An exciton in a square quantum well

An electron and a hole with m_h/m_e = 1.5 lie between hard walls at z = 0 and 0.75. With p their relative momentum in the plane and r their distance, H = ½p² − 0.3∂²/∂z_e² − 0.2∂²/∂z_h² − 1/r, in effective atomic units. In the continuum, enclose E, the second level with L_z = 0 that is even about the midplane, measured from (8/9)π².

Bounds are rounded outwards (lower ones down, upper ones up), with the costs Δ rounded down, and θ and the lowest K up. Percentages come from the printed bounds, and the one after “at most” is rounded up.

With ρ the distance in the plane, 1/r ≤ 1/ρ gives the two-dimensional level n = 3/2, E ≥ −2/9.

Subband n is sin(nπz/0.75). The next six pairs of electron and hole subbands of even parity, (2, 2), (1, 3), (3, 1), (2, 4), (3, 3) and (1, 5), cost 3, 16/5, 24/5, 39/5, 8 and 48/5 times (8/9)π² more than the lowest, or at least Δ = 26.3, 28, 42.1, 68.4, 70.1 and 84.2. Hydrogen's ground state gives ⟨1/r⟩ ≤ √(2⟨K⟩) for the whole kinetic energy K. The ratio of that bound to K's excess over the threshold falls as K grows. So in the higher subbands it is greatest at their lowest K, about 35.1, where it's √70.2/26.3 ≤ θ = 0.32. So 0.68Δ is left after the attraction. Let V(ρ) be the elements of 1/r from the lowest subband, with V₁ the diagonal one. Keeping that subband alone, the planar well of depth V₁ bounds E from above. Completing a square with each higher subband's remaining cost gives the deeper well W = V₁ + ΣV²/(0.68Δ), which bounds it from below. The table shows three of the V. Its W sums five, unrounded, and charges the rest of the variance to the sixth Δ.
ρ | 1/ρ | V₁ | V to (2, 2) | V to (1, 3) | V to (3, 1) | variance of 1/r | W | 0.99/ρ + 0.003
0.03 | 33.3 | 10.7 | 4.3 | −2.2 | −2.2 | 73 | 13.0 | 33.0
0.06 | 16.7 | 8.03 | 2.6 | −1.4 | −1.4 | 20 | 8.76 | 16.5
0.1 | 10.0 | 6.19 | 1.6 | −0.87 | −0.87 | 5.9 | 6.43 | 9.90
0.2 | 5.00 | 3.97 | 0.64 | −0.35 | −0.35 | 0.75 | 4.01 | 4.95
0.4 | 2.50 | 2.29 | 0.17 | −0.096 | −0.096 | 0.048 | 2.30 | 2.48
0.8 | 1.25 | 1.22 | 0.030 | −0.017 | −0.017 | 0.0015 | 1.22 | 1.24
1 | 1.00 | 0.983 | 0.016 | −0.0095 | −0.0095 | 4.5e-4 | 0.983 | 0.993
3 | 0.333 | 0.333 | 6.7e-4 | −3.9e-4 | −3.9e-4 | 7.7e-7 | 0.333 | 0.333
5 | 0.200 | 0.200 | 1.5e-4 | −8.5e-5 | −8.5e-5 | 3.6e-8 | 0.200 | 0.201
10 | 0.100 | 0.100 | 1.8e-5 | −1.1e-5 | −1.1e-5 | 5.7e-10 | 0.100 | 0.102
The last column is proved to exceed W, so E ≥ −0.003 − 0.99²/(2·1.5²) ≥ −0.221. The mean squared separation along z is 0.5625·(1/6 − 1/π²) ≈ 0.0368, so far out V₁ ≈ 1/ρ − 0.0184/ρ³.

Fine staircases put V₁'s level between −0.18400 and −0.18365, so E ≤ −0.18365. All the V² add up to the variance of 1/r in the lowest subband, so W's sum can stop after a few terms, with the remainder charged to the next Δ:
terms | next Δ | lower | gap/binding | seconds
0 | 26.3 | −0.18797 | 2.4% | 0.7
1 | 28 | −0.18778 | 2.2% | 0.7
2 | 42.1 | −0.18693 | 1.8% | 0.7
3 | 68.4 | −0.18637 | 1.5% | 0.7
5 | 84.2 | −0.18624 | 1.4% | 0.7
So one subband misses at most 1.5% of the binding energy, which is taken at the upper bound. The staircases' own error is 14% of the last gap.

The one-subband state has ⟨ρ⟩ ≈ 4.20 and ⟨V₁⟩ ≈ 0.345, and ⟨V²⟩/Δ is 0.018/26.3 ≈ 6.8e-4 for (2, 2), 0.0051/28 ≈ 1.8e-4 for (1, 3), 0.0051/42.1 ≈ 1.2e-4 for (3, 1), 0.0019/68.4 ≈ 2.8e-5 for (2, 4) and 0.0076/70.1 ≈ 1.1e-4 for (3, 3) (uncertified).

Scaling the width, with each E measured from its own subband:
width | θ | lower | upper | gap/binding
0.225 | 0.096 | −0.205049 | −0.204666 | 0.19%
0.45 | 0.2 | −0.19503 | −0.19397 | 0.55%
0.6 | 0.26 | −0.19013 | −0.18842 | 0.91%
0.75 | 0.32 | −0.18624 | −0.18365 | 1.4%
0.9 | 0.39 | −0.18327 | −0.17946 | 2.1%